A sum of squares for the Majorana–Hubbard model on an infinite chain of period four

The γᵢ are Hermitian, with γᵢγⱼ + γⱼγᵢ = 2δᵢⱼ, and both fermion parities are allowed. A string is a Hermitian product such as iγ₁γ₂, and squares to 1. H is the sum of h over all shifts of the site numbers by multiples of 4. Enclose the ground-state energy per cell, e₀, for
  (a) h = −iγ₁γ₂ − iγ₂γ₃ + iγ₃γ₄ − iγ₄γ₅ − γ₂γ₃γ₄γ₅ + 3γ₄γ₅γ₆γ₇
  (b) h = 2iγ₁γ₂ − iγ₂γ₃ + iγ₃γ₄ + 2iγ₄γ₅ + γ₂γ₃γ₄γ₅
  (c) h = iγ₁γ₂ − 2iγ₂γ₃ + 3iγ₃γ₄ + 3iγ₄γ₅ + γ₂γ₃γ₄γ₅ + 2γ₄γ₅γ₆γ₇

Bounds are rounded outwards (lower ones down, upper ones up). Unless stated otherwise, percentages come from the rounded numbers as printed.

(a) Giving each term its own lowest eigenvalue, e₀ ≥ −8. The aim is to write the energy as a constant plus squares A†A, whose means cannot be negative. H is unchanged by shifts. Average the ground state over them, and write ≃ between operators that then have equal means. Take
  A₁ = 2 − iγ₂γ₃ − γ₂γ₃γ₄γ₅ − iγ₅γ₆ + γ₄γ₆
    A₁†A₁ = 8 − 4iγ₂γ₃ − 4γ₂γ₃γ₄γ₅ − 4iγ₅γ₆ − 4iγ₄γ₅ ≃ 8 − 4iγ₂γ₃ − 4γ₂γ₃γ₄γ₅ − 4iγ₁γ₂ − 4iγ₄γ₅
  A₂ = 3 + iγ₃γ₄ + 3γ₄γ₅γ₆γ₇
    A₂² = 19 + 6iγ₃γ₄ + 18γ₄γ₅γ₆γ₇
Let W = 3A₁†A₁ + 2A₂², and compare it with the energy term by term:
operator | coefficient in W | in 12h
iγ₁γ₂ | 3·(−4) = −12 | −12
iγ₂γ₃ | 3·(−4) = −12 | −12
iγ₃γ₄ | 2·6 = 12 | 12
iγ₄γ₅ | 3·(−4) = −12 | −12
γ₂γ₃γ₄γ₅ | 3·(−4) = −12 | −12
γ₄γ₅γ₆γ₇ | 2·18 = 36 | 36
1 | 3·8 + 2·19 = 62 | 0
So 12h ≃ W − 62. As ⟨W⟩ ≥ 0, e₀ ≥ −31/6 ≥ −5.1667.

For an upper bound, start from the uniform mixture with iγ₁γ₂ = 1, γ₄γ₅γ₆γ₇ = −1, repeated every four sites. With c = cos θ and s = sin θ, U = exp(iθG/2) has U†PU = cP + i·sPG if P anticommutes with G. Apply U, with all its repeats, for
  G = iγ₄γ₆, c₁ = 4/5, s₁ = 3/5
Only products of the fixed strings have nonzero means in the starting state, so ⟨iγ₁γ₂⟩ = c₁ = 4/5, ⟨iγ₂γ₃⟩ = ⟨iγ₄γ₅⟩ = s₁ = 3/5, ⟨iγ₃γ₄⟩ = 0, ⟨γ₂γ₃γ₄γ₅⟩ = −s₁² = −9/25, ⟨γ₄γ₅γ₆γ₇⟩ = −1. This gives ⟨h⟩ = −4/5 − 3/5 − 3/5 + 9/25 + 3·(−1) = −4.64.

Hence −5.1667 ≤ e₀ ≤ −4.64, a gap of 11% of the trial energy's depth below the spectrum's mean (at 0). A ring of 16 sites gives −4.787 (uncertified). Of the unrounded lower bound's slack in that ring, in shares rounded to add up, the squares in turn hold 77%, 23%.

(b) Term by term, e₀ ≥ −7. Average as before. Take
  A₁ = 2 − iγ₂γ₃ + iγ₃γ₄ + 2iγ₄γ₅ − γ₄γ₆
    A₁†A₁ = 11 − 4iγ₂γ₃ + 4iγ₃γ₄ + 8iγ₄γ₅ + 4γ₂γ₃γ₄γ₅ − 2iγ₃γ₆ + 4iγ₅γ₆ ≃ 11 − 4iγ₂γ₃ + 4iγ₃γ₄ + 8iγ₄γ₅ + 4γ₂γ₃γ₄γ₅ − 2iγ₃γ₆ + 4iγ₁γ₂
  A₂ = 2 + 2iγ₅γ₆ − γ₃γ₅
    A₂†A₂ = 9 + 8iγ₅γ₆ + 4iγ₃γ₆ ≃ 9 + 8iγ₁γ₂ + 4iγ₃γ₆
Let W = 2A₁†A₁ + A₂†A₂:
operator | in W | in 8h
iγ₁γ₂ | 2·4 + 8 = 16 | 16
iγ₂γ₃ | 2·(−4) = −8 | −8
iγ₃γ₄ | 2·4 = 8 | 8
iγ₄γ₅ | 2·8 = 16 | 16
γ₂γ₃γ₄γ₅ | 2·4 = 8 | 8
iγ₃γ₆ | 2·(−2) + 4 = 0 | 0
1 | 2·11 + 9 = 31 | 0
So 8h ≃ W − 31. Thus e₀ ≥ −31/8 = −3.875.

For an upper bound, start from the state with iγ₁γ₂ = iγ₃γ₄ = −1, repeated every four sites. Apply U, with all its repeats, in turn for
  G = iγ₃γ₅, c₁ = 4/5, s₁ = −3/5
  G = iγ₂γ₄, c₂ = 40/41, s₂ = −9/41
Then ⟨iγ₁γ₂⟩ = ⟨iγ₃γ₄⟩ = −c₁c₂ = −32/41, ⟨iγ₂γ₃⟩ = −c₁s₂ = 36/205, ⟨iγ₄γ₅⟩ = s₁c₂ = −24/41, ⟨γ₂γ₃γ₄γ₅⟩ = 0. This gives ⟨h⟩ = 2·(−32/41) − 36/205 − 32/41 + 2·(−24/41) = −756/205 ≤ −3.6878.

Hence −3.875 ≤ e₀ ≤ −3.6878, a gap of 5.1% of the trial energy's depth below the spectrum's mean (at 0). A ring of 16 sites gives −3.717. The squares hold 72%, 28%.

(c) Term by term, e₀ ≥ −12. Average as before. Take
  A₁ = 7 + 4iγ₄γ₅ + 4iγ₅γ₆ − 10iγ₆γ₇ + 3γ₆γ₇γ₈γ₉ + 7γ₆γ₈
    A₁†A₁ = 239 + 56iγ₄γ₅ + 56iγ₅γ₆ − 140iγ₆γ₇ + 42γ₆γ₇γ₈γ₉ + 80γ₄γ₅γ₆γ₇ + 24iγ₄γ₅γ₆γ₇γ₈γ₉ + 56iγ₅γ₈ + 60iγ₈γ₉ + 140iγ₇γ₈ ≃ 239 + 116iγ₄γ₅ + 56iγ₁γ₂ − 140iγ₂γ₃ + 42γ₂γ₃γ₄γ₅ + 80γ₄γ₅γ₆γ₇ + 24iγ₄γ₅γ₆γ₇γ₈γ₉ + 56iγ₁γ₄ + 140iγ₃γ₄
  A₂ = 3 − 2iγ₃γ₄ + 8iγ₄γ₅ + γ₄γ₅γ₆γ₇ − 4iγ₆γ₇ + 7γ₃γ₅ + iγ₁γ₃γ₄γ₅
    A₂†A₂ = 144 + 100iγ₃γ₄ + 84iγ₄γ₅ + 70γ₄γ₅γ₆γ₇ − 40iγ₆γ₇ − 2γ₃γ₄γ₆γ₇ − 14iγ₁γ₄ ≃ 144 + 100iγ₃γ₄ + 84iγ₄γ₅ + 70γ₄γ₅γ₆γ₇ − 40iγ₂γ₃ − 2γ₃γ₄γ₆γ₇ − 14iγ₁γ₄
  A₃ = 5 − 3iγ₂γ₃ + 7γ₂γ₃γ₄γ₅ + 4iγ₂γ₃γ₄γ₆
    A₃†A₃ = 99 − 30iγ₂γ₃ + 70γ₂γ₃γ₄γ₅ + 42iγ₄γ₅ + 56iγ₅γ₆ ≃ 99 − 30iγ₂γ₃ + 70γ₂γ₃γ₄γ₅ + 42iγ₄γ₅ + 56iγ₁γ₂
Let W = A₁†A₁ + 4A₂†A₂ + 2A₃†A₃:
operator | in W | in 180h
iγ₁γ₂ | 56 + 2·56 = 168 | 180
iγ₂γ₃ | −140 + 4·(−40) + 2·(−30) = −360 | −360
iγ₃γ₄ | 140 + 4·100 = 540 | 540
iγ₄γ₅ | 116 + 4·84 + 2·42 = 536 | 540
γ₂γ₃γ₄γ₅ | 42 + 2·70 = 182 | 180
γ₄γ₅γ₆γ₇ | 80 + 4·70 = 360 | 360
iγ₄γ₅γ₆γ₇γ₈γ₉ | 24 | 0
iγ₁γ₄ | 56 + 4·(−14) = 0 | 0
γ₃γ₄γ₆γ₇ | 4·(−2) = −8 | 0
1 | 239 + 4·144 + 2·99 = 1013 | 0
So 180h ≃ W − 1013 + 12iγ₁γ₂ + 4iγ₄γ₅ − 2γ₂γ₃γ₄γ₅ − 24iγ₄γ₅γ₆γ₇γ₈γ₉ + 8γ₃γ₄γ₆γ₇. As ⟨W⟩ ≥ 0 and no string's mean exceeds 1 in size, e₀ ≥ (−1013 − 12 − 4 − 2 − 24 − 8)/180 = −1063/180 ≥ −5.9056.

For an upper bound, start from the state with iγ₁γ₂ = iγ₃γ₄ = −1, repeated every four sites. Apply U, with all its repeats, in turn for
  G = iγ₃γ₅, c₁ = 4/5, s₁ = −3/5
  G = iγ₁γ₃, c₂ = 40/41, s₂ = 9/41
Then ⟨iγ₁γ₂⟩ = ⟨iγ₃γ₄⟩ = −c₁c₂ = −32/41, ⟨iγ₂γ₃⟩ = c₁s₂ = 36/205, ⟨iγ₄γ₅⟩ = s₁c₂ = −24/41, ⟨γ₂γ₃γ₄γ₅⟩ = −c₁s₁c₂s₂ = 864/8405, ⟨γ₄γ₅γ₆γ₇⟩ = 0. This gives ⟨h⟩ = −32/41 − 2·(36/205) + 3·(−32/41) + 3·(−24/41) + 864/8405 ≤ −5.1264.

Hence −5.9056 ≤ e₀ ≤ −5.1264, a gap of 15% of the trial energy's depth below the spectrum's mean (at 0). A ring of 16 sites gives −5.385. The squares hold 18%, 17%, 31%, and the leftover terms 34%.